Moment hierarchy for the spin-1/2 XY model on the doubled tungsten carbide net, J = (1, 1)

Spins 1/2 with Pauli matrices X, Y, Z sit on the infinite doubled tungsten carbide net (two copies, or layers, joined site by site). Its 3D cell has four sites (A1 to A4), and A3(−1,0,0) is A3 shifted by (−1,0,0) cells. Each cell's 14 bonds form two symmetry classes:
class 1, J₁ = 1: A1–A3, A1–A3(−1,0,0), A1–A3(0,1,0), A1–A3(0,0,1), A1–A3(−1,0,1), A1–A3(0,1,1), A2–A4, A2–A4(−1,0,0), A2–A4(0,1,0), A2–A4(0,0,1), A2–A4(−1,0,1), A2–A4(0,1,1) (in a layer, making separate nets)
class 2, J₂ = 1: A1–A2, A3–A4 (rungs, making dimers)
H = Σ J (XᵢXⱼ + YᵢYⱼ) counts each bond once. Bound the ground-state energy per site, e.

Bounds and proved ranges are rounded outwards (lower ends down, upper ends up). Gaps and percentages come from the printed numbers.

Let t₁, t₂ be the means of ⟨XX + YY⟩ over each class. Then e = 3t₁ + 0.5 t₂. Averaged over spin rotations about z, a bond has ⟨XX⟩ = ⟨YY⟩ = t/2. Squares give a first bound. Products are symmetrized, so that anticommuting strings cancel, and a string outside H is bounded by ±1.
Call A1 site 0 and A3, A3(−1,0,0), A3(0,1,0), A3(0,0,1), A3(−1,0,1), A3(0,1,1), A2 sites 1 to 7, with T₁ = X₀X₁+X₀X₂+X₀X₃+X₀X₄+X₀X₅+X₀X₆+Y₀Y₁+Y₀Y₂+Y₀Y₃+Y₀Y₄+Y₀Y₅+Y₀Y₆ and T₂ = X₀X₇+Y₀Y₇. For V = 10.6 + T₁ + T₂,
  0 ≤ V² = 112.36 + 21.2 T₁ + 21.2 T₂ + T₁² + 2T₁T₂ + T₂².
On average T₁ = 6t₁, T₂ = t₂, T₁² ≤ 84, T₁T₂ ≤ 12 and T₂² ≤ 4, so 127.2 t₁ + 21.2 t₂ ≥ −224.36.
Multiplying by 0.02358 gives e ≥ −5.29041 + R, with the remainder R = 0.00063 t₁ + 0.00011 t₂ (rounded away from zero). Since t₁ ≥ −2 and t₂ ≥ −2, R ≥ −0.00148. So e ≥ −5.2919.

Any state bounds e from above. These repeat a unit along the given cell vectors, perhaps with commuting or disjoint gates on top, so that interval arithmetic can evaluate them on the infinite lattice.
optimized unit | repeated by | e ≤
four unentangled spins | (1,0,0) (0,1,0) (0,0,1) | −3.5 + 10⁻⁶
four spins with 14 commuting gates exp(−iθSᶻSᶻ), one a bond, in local axes | (1,0,0) (0,1,0) (0,0,1) | −3.6424
one 16-site cluster | (2,2,0) (1,0,1) (0,1,1) | −3.5813
one 16-site cluster joined by four 4-site gates | (1,2,0) (1,0,1) (1,0,−1) | −3.6246

The matrix ⟨P†Q⟩ over any list of operators is positive semidefinite in every state. A ground state averaged over symmetries keeps its energy, so entries can be equated under translations and 48 point operations, and many vanish or coincide by spin symmetries and time reversal. Optimizing over the remaining entries, or moments, is a semidefinite program, whose dual certificate is verified in interval arithmetic. The list is centred on A1, with 1 included, and reach is the sum of an operator's sites' distances from the centre, in bonds. For example, with A1, A3, A2, A3(−1,0,0) as sites 0 to 3, the matrix's real part includes
P \ Q | X₀ | X₁ | X₂ | iZ₀Y₂ | iZ₀Y₃
X₀ | 1 | (1/2)t₁ | (1/2)t₂ | (1/2)t₂ | (1/2)t₁
X₁ | (1/2)t₁ | 1 | ⟨X₁X₂⟩ | 0 | 0
X₂ | (1/2)t₂ | ⟨X₁X₂⟩ | 1 | −⟨Z₀Z₂⟩ | 0
iZ₀Y₂ | (1/2)t₂ | 0 | −⟨Z₀Z₂⟩ | 1 | ⟨X₁X₂⟩
iZ₀Y₃ | (1/2)t₁ | 0 | 0 | ⟨X₁X₂⟩ | 1

rung | operators added (how many) | moments | e ≥ | relative gap to −3.6424 | uncertified t₁, t₂ | seconds
1 | X, Y, Z to reach 1 (24); H's own bond strings to reach 1 (14) | 12 | −4.9498 | 36% | −1.41, −1.41 | <0.1
2 | X, Y, Z to reach 3 (288); H's own bond strings to reach 3 (98) | 259 | −4.9498 | 36% | −1.41, −1.41 | 0.3
3 | other Pauli strings on bonds to reach 1 (49) | 282 | −3.7824 | 3.8% | −1.08, −1.08 | 0.3
4 | products of spins two steps apart to reach 2 (423) | 1112 | −3.7100 | 1.9% | −1.06, −1.06 | 3
5 | X, Y, Z to reach 4 (636); other Pauli strings on bonds to reach 3 (343) | 2397 | −3.6945 | 1.4% | −1.06, −1.06 | 14
Three-spin products live on connected triples.

Starting from rung 4's −3.7100, each group of operators is either dropped or extended by one shell, and the extensions' gains were used to choose rung 5:
operators | e ≥ if dropped | next reach (how many) | moments | e ≥ if extended
X, Y, Z | −3.7385 | 4 (636) | 1266 | −3.6971
H's own bond strings | −3.7101 | not run | – | –
other Pauli strings on bonds | −3.7321 | 3 (343) | 2243 | −3.7072
products of spins two steps apart | −3.7824 | not run | – | –
three-spin products | absent | 2 (567) | 2187 | −3.7100
Dropping products of spins two steps apart costs most, 0.0724 or 107% of that rung's gap. Of the extensions that were run, that of X, Y, Z gains most, 0.0129 or 19% of that rung's gap. Adding other Pauli strings on bonds gained 1.1674 at first, but only 0.0221 of that is lost by dropping them now.

Rung 5 raises the −5.2919 worked out above to −3.6945, with a separate certificate that isn't printed. So −3.6945 ≤ e ≤ −3.6424, which is 0.1424 to 0.1945 below the unentangled state's −3.5. Quantum Monte Carlo on 864 sites at temperature 1/10 gives an uncertified −3.6616 ± 0.0009, 63% of the way from the lower bound to the upper. Minimizing and maximizing a mean under rung 4 and e ≤ −3.6424 bounds it too.
symmetry-averaged mean | rung 5, uncertified | best trial state | proved range
t₁ | −1.055 | −1.041 | −1.073 to −1.007
t₂ | −1.058 | −1.041 | −1.238 to −0.850
XX on A1–A1(1,0,0) (2 steps) | 0.484 | not run | 0.426 to 0.522
XX on A1–A1(0,0,1) (2 steps) | 0.490 | not run | 0.412 to 0.548
XX on A1–A3(1,1,0) (3 steps) | −0.480 | not run | −0.529 to −0.388
XX on A1–A2(1,0,0) (3 steps) | −0.480 | not run | −0.528 to −0.378
XX on A1–A4(1,1,0) (4 steps) | 0.480 | not run | not run

At other values of J₂, rung 4 and a state with commuting gates, its repeating unit and angles chosen afresh for each row, give these bounds, beside the rung's uncertified means:
J₂ | e ≥ | e ≤ | relative gap | t₁ | t₂ | XX on A1–A1(1,0,0)
0.25 | −3.3305 | −3.2653 | 2.0% | −1.07 | −0.96 | 0.48
0.5 | −3.4527 | −3.3880 | 1.9% | −1.07 | −1.00 | 0.49
0.75 | −3.5793 | −3.5137 | 1.9% | −1.06 | −1.03 | 0.49
1.25 | −3.8447 | −3.7739 | 1.9% | −1.05 | −1.09 | 0.48
1.5 | −3.9830 | −3.9083 | 1.9% | −1.05 | −1.12 | 0.48
2 | −4.2702 | −4.1856 | 2.0% | −1.03 | −1.18 | 0.48